The dipole polarizability of a confined Coulomb centre, in two dimensions

One particle moves in the 2D continuum with H = −½∇² + V and V = −(1/2)/(r(1 − r)) for r < 1, with a hard wall at r = 1. The positive function ψ = 1 − r solves Hψ = Eψ with E = 0, and so is the ground state. For W = r cos φ, bound α = 2⟨Wψ|(H − E)⁻¹|Wψ⟩/⟨ψ|ψ⟩ from both sides, using only averages in ψ. Bounds are rounded outwards. Widths are taken from the printed bounds; other table entries, intermediate steps and diagnostics use unrounded values.

As an exception, percentages come from the printed numbers.

The density ψ² has ⟨r⟩ = 2/5, ⟨r²⟩ = 1/5, ⟨r³⟩ = 4/35 and ⟨r⁴⟩ = 1/14. With u = rψ′/ψ, ⟨u²⟩ = 3, ⟨u²r⟩ = 12/5 and ⟨u²r²⟩ = 2, and by parts ⟨2urᵏ⟩ = −(k + 2)⟨rᵏ⟩. The angular factor Y = cos φ has mean square 1/2, and −r²∇²Y = Y.

For a trial response Fψ, the energy above E is ½⟨|∇F|²⟩, so Hylleraas's principle reads α ≥ ⟨4FW − |∇F|²⟩. With F = f(r)Y this is (1/2)⟨4fr − f′² − f²/r²⟩. The best multiple of r gives Kirkwood's α ≥ (1/2)×(2/5)²/2 = 1/25 = 0.04. Adding r² gives the matrix [2, 6/5; 6/5, 1] and source v = (2/5, 8/35), so f = 11r/49 − 2r²/49 and α ≥ (1/2)×(138/1715) = 69/1715 ≈ 0.040233.

From above, take any flow J that carries the induced charge, −∇·(ψ²J) = 2ψ²W. Then ⟨4FW − |∇F|²⟩ = ⟨|J|² − |J − ∇F|²⟩, so α ≤ ⟨|J|²⟩ (Thomson's principle), with no need for a gap. For J = aY r̂ + br∇Y, any a(r) fixes b = 2r² + ra′ + (1 + 2u)a, and α ≤ (1/2)⟨a² + b²⟩. A purely angular flow gives α ≤ 2⟨r⁴⟩ = 1/7 ≈ 0.1429. For a = c, the bound is (1/2)[2/7 − 2×(6/5)c + Bc²], with B = 4×3 − 2 = 10. At c = 3/25 it is α ≤ 62/875 ≈ 0.07086. Two terms have B = [10, 36/5; 36/5, 29/5] and the source 3v, so a = 177/539 − 156r/539 and α ≤ 170/3773 ≈ 0.045057.

With n terms on each side (powers 1, 2, 3, 4, … in f, and one lower in a):
n | ms | α ≥ | α ≤ | width/α
1 | 0.4 | 0.0400 | 0.0709 | 76%
2 | 0.8 | 0.0402 | 0.0451 | 12%
3 | 1 | 139/3430 | 139/3430 | 0

The bounds meet, so J = ∇F and α is exact. Kirkwood's value, 1/25, is 1.3% too low. Read backwards with the last row, Unsöld's α ≤ 2⟨W²⟩/Δ limits the gap Δ from E to this channel's spectrum to at most 4.936.